Sharing out the kinetic energy in LiHeH⁵⁺ as a bent triatomic

Nuclei 1–3, of charges 3, 2, 1, are fixed in the xy plane with R₁₂ = 1.2, R₂₃ = 1.2 and an angle of 120° at 2, which the x axis bisects. An electron in ℝ³, at distances r₁, r₂, r₃ from them, has H = −½Δ − 3/r₁ − 2/r₂ − 1/r₃ in atomic units. How well do fragments of fewer than 3 nuclei bound its ground energy E from below?

Bounds are rounded outwards (lower ones down, upper ones up). Gaps, and the percentages of them closed, come from the printed bounds.

The point group is Cs, and no two sites are equivalent. The distances are
site | to 1 | to 2 | to 3
1 | 0 | 1.2 | 2.08
2 | 1.2 | 0 | 1.2
3 | 2.08 | 1.2 | 0

If H is an average of Hamiltonians with charges on fewer sites, E is at least the average of their ground energies, since H's ground state is a trial state for each of these fragments. Single atoms do best with charge 6 each and the weights 1/2, 1/3 and 1/6, which gives E ≥ −18. For more sites, a search with linear programs picks weights, and charges in steps of 0.5. Pairs are certified in spheroidal coordinates.

With nearest-neighbour pairs:
−½Δ − 4/r₁ − 2/r₂ (sites 1.2 apart) ≥ −9.691, weight 3/4
−½Δ − 2/r₂ − 4/r₃ (sites 1.2 apart) ≥ −9.691, weight 1/4
The charges add up: (3/4)(4) = 3 on {1}; (3/4)(2) + (1/4)(2) = 2 on {2}; (1/4)(4) = 1 on {3}. So E ≥ −(3/4)(9.691) − (1/4)(9.691) ≥ −9.691.

With all pairs:
−½Δ − 3/r₁ − 3/r₂ (sites 1.2 apart) ≥ −7.520, weight 2/3
−½Δ − 3/r₁ − 3/r₃ (sites 2.08 apart) ≥ −6.034, weight 1/3
The charges add up: (2/3)(3) + (1/3)(3) = 3 on {1}; (2/3)(3) = 2 on {2}; (1/3)(3) = 1 on {3}. So E ≥ −(2/3)(7.520) − (1/3)(6.034) ≥ −7.025.

All 3 nuclei together, with 12 Sturmian shells each, give −6.795 ≤ E ≤ −6.739 in 1.9 s. Gaps are measured from −6.739.
fragments | site sets tried | lower | gap/(−E) | previous gap closed | added time
atoms | 3 | −18 | 167% | – | –
nearest-neighbour pairs | 2 | −9.691 | 44% | 74% | 0.2 s
all pairs | 3 | −7.025 | 4.2% | 90% | 0.1 s

By weight, the chosen pairs are 1.49 apart, against 1.49 over all 3 pairs. Searching again without one pair takes −7.025 to −12.982 for {1,2} and −9.691 for {1,3}. The pair bound lets each fragment choose its own state, with these uncertified moments:
state | ⟨−½Δ⟩ | ⟨1/r⟩ at 1 | ⟨1/r⟩ at 2 | ⟨1/r⟩ at 3
{1,2}, charges 3, 3 | 4.01 | 1.92 | 1.92 | –
{1,3}, charges 3, 3 | 4.17 | 1.70 | – | 1.70
all 3 | 4.2 | 2.80 | 1.02 | 0.524

The nuclei repel by at least 8.110, so the −9.691 from nearest-neighbour pairs, unlike the atoms' bound, puts this geometry above −4.5, the energy of Li²⁺ and 2 distant bare nuclei.